The dipole moment μ_y of hypofluorous acid from energy bounds alone

Hypofluorous acid, HOF, lies in the yz plane, with z pointing from O to F and H on the +y side. It has O–H = 0.97 Å, O–F = 1.42 Å and ∠HOF = 98°. Ĥ is the Coulomb Hamiltonian of 14 electrons (4 more are frozen) in 9 orbitals: 3a′² 4a′² 5a′² 1a″² 6a′² 7a′² 2a″² of Hartree–Fock (RHF) in cc-pVDZ, and the 2 virtual combinations closest to the STO-3G space. Its rounded integrals define a finite-basis problem, not the continuum one. Energies are in mEh, with totals counted from E(RHF) = −174.746 Eh. The Fock levels are 3a′ −1648 (75% on F), 4a′ −1311 (62% on O), 5a′ −772 (49% on O), 1a″ −717 (72% on F), 6a′ −679 (66% on F), 7a′ −599 (53% on F), 2a″ −536 (72% on O), 8a′ 268 (58% on O) and 9a′ 494 (64% on H). Percentages are uncertified weights of orbitals on atoms and, below, of vectors in excitations i → a of the RHF determinant (only the largest are listed).

ψ is the lowest of 302 ¹A′ states (in Cs), and A is the dipole moment μ_y, Σqy over all charges q, about the centre of nuclear charge (in D). Operators are projected on these states. Enclose ⟨A⟩ in ψ from the concavity of the lowest energy of Ĥ + λA, using a sharp floor under the second level and these trial states, found anew at each λ in fixed orbitals: Ritz vectors in the Hartree–Fock determinant's Krylov spaces. Bounds are rounded outwards. Widths are taken from the printed bounds; other table entries, intermediate steps and diagnostics use unrounded values.

As exceptions, the worked example's bounds on ⟨A⟩, its δ, each λ* and ratios quoted in the text come from the printed numbers. The Ritz bound U is rounded up, and Temple's L down.

Shell by shell, RHF gives 1.0242 (frozen electrons) + 2×0.1255 (3a′) − 2×0.4191 (4a′) − 2×0.2064 (5a′) + 2×0.2305 (1a″) + 2×0.2988 (6a′) + 2×0.2286 (7a′) + 2×0.1846 (2a″) ≈ 1.909. A's spectrum lies between A₋ = −12.1 and A₊ = 7.9. With ψ as a trial state, the lowest ¹A′ level of Ĥ + λ(A − 1.9) obeys E₀(λ) ≤ E₀(0) + λ(⟨A⟩ − 1.9). So ⟨A⟩ is enclosed by a Ritz bound U ≥ E₀(0) and Temple's L = E − σ²/(β − E) ≤ E₀(±λ), where E and σ are a trial state's mean energy and spread. β is the second level (at λ = 0, 72% 7a′ → 8a′) rounded down, and is proved by an untimed Cholesky factorization after lifting the lowest state. λ is in mEh per D.

Krylov 6 (6 functions) has U = −82.076. At λ = 5, L = −83.2142 − 12.550²/(217 + 83.2142) ≈ −83.739, so ⟨A⟩ ≥ 1.9 + (−83.739 + 82.076)/5 ≈ 1.56. At λ = −5, L = −81.4343 − 11.491²/(222 + 81.4343) ≈ −81.870, so ⟨A⟩ ≤ 1.9 + (−82.076 + 81.870)/5 ≈ 1.86.
λ | E | σ | β | L | ⟨A⟩
−20 | −82.329 | 10.7 | 226 | −82.698 | ≤ 1.94
−10 | −81.272 | 11.1 | 224 | −81.677 | ≤ 1.87
−5 | −81.434 | 11.5 | 222 | −81.870 | ≤ 1.86
−2 | −81.761 | 11.8 | 221 | −82.219 | ≤ 1.98
−1 | −81.909 | 11.9 | 221 | −82.375 | ≤ 2.20
0 | −82.076 | 12.0 | 220 | −82.552 | –
1 | −82.264 | 12.1 | 220 | −82.748 | ≥ 1.22
2 | −82.471 | 12.2 | 219 | −82.965 | ≥ 1.45
5 | −83.214 | 12.6 | 217 | −83.739 | ≥ 1.56
10 | −84.864 | 13.2 | 214 | −85.446 | ≥ 1.56
20 | −89.763 | 14.6 | 205 | −90.487 | ≥ 1.47

Summed over excited states, the uncertified curvature −E₀″(0) is χ = 2×1.14²/650 (70% 7a′ → 9a′) + 2×0.901²/872 (42% 7a′² → 8a′ 9a′) + 2×1.75²/891 (40% 5a′ → 9a′) + 2×1.06²/923 (37% 1a″ 2a″ → 8a′ 9a′) + … ≈ 0.0199. If the uncertainty δ = U − L(0) = 0.476 and χ stayed constant, ±λ would give a width of 2δ/λ + χλ, which is least, 0.28, at λ* = √(0.952/0.0199) ≈ 6.9. Of the actual 0.30, rounding aside, about 54% comes from the errors of L, 34% from curvature and the rest from the error of U. Upper bounds E cannot replace L: doing so at λ = ±0.05 would claim [1.72204, 1.72303], and miss the true 1.72162.

For each trial space, trying round λ in a range set by λ*, the excitation gap and A's spread, and with the width in units of 0.187, the distance from RHF's 1.909 to the uncertified true 1.722:
trial | dimension | ms each | δ | λ* | best λ tried | lower | upper | width
RHF | 1 | <0.1 | 610 | 250 | 50, −100 | A₋ | A₊ | 110
Krylov 2 | 2 | 0.1 | 74 | 86 | ±50 | −1.6 | 3.9 | 29
Krylov 4 | 4 | 0.2 | 4.2 | 21 | ±20 | 1.21 | 2.10 | 4.8
Krylov 6 | 6 | 0.3 | 0.48 | 6.9 | ±5 | 1.56 | 1.86 | 1.6
Krylov 8 | 8 | 0.4 | 0.071 | 2.7 | ±2 | 1.66 | 1.78 | 0.64
Krylov 12 | 12 | 0.6 | 0.0023 | 0.48 | ±0.5 | 1.711 | 1.732 | 0.11
Krylov 16 | 16 | 0.7 | 5.8×10⁻⁵ | 0.076 | ±0.1 | 1.7200 | 1.7233 | 0.018

From Krylov 6 to Krylov 16, δ shrinks 8300-fold and the width 91-fold. The RHF value, 1.90936, is first excluded by Krylov 6, and Krylov 16 proves that correlation in this space lowers ⟨A⟩ by 0.1860 to 0.1894 D. ⟨A⟩ is positive, as Krylov 4 is the first to prove. Of the uncertified shift, −0.187, changes of occupation (chiefly 5a′ −0.019, 6a′ −0.060, 7a′ −0.020, 8a′ +0.087 and 9a′ +0.026) supply −0.088. The other −0.099 is off-diagonal, A_pq times the density matrix, with its largest terms from 5a′–9a′ (2×1.78×(−0.0210) ≈ −0.075), 7a′–9a′ (2×1.19×(−0.0247) ≈ −0.059) and 4a′–7a′ (2×1.49×0.00664 ≈ 0.020).

Varying ∠HOF, with new orbitals but λ kept near its best value above, Krylov 16 gives:
∠HOF | RHF value | β − U | δ | λ | lower | upper
90° | 1.9 | 302 | 7.4×10⁻⁵ | ±0.1 | 1.7072 | 1.7109
98° | 1.91 | 302 | 5.8×10⁻⁵ | ±0.1 | 1.7200 | 1.7233
120° | 1.8 | 283 | 0.00030 | ±0.2 | 1.6216 | 1.6278
140° | 1.51 | 233 | 0.0029 | ±0.5 | 1.364 | 1.382
160° | 0.98 | 158 | 0.031 | ±0.5 | 0.89 | 1.02

So ⟨A⟩ is higher at 98° than at any other value shown.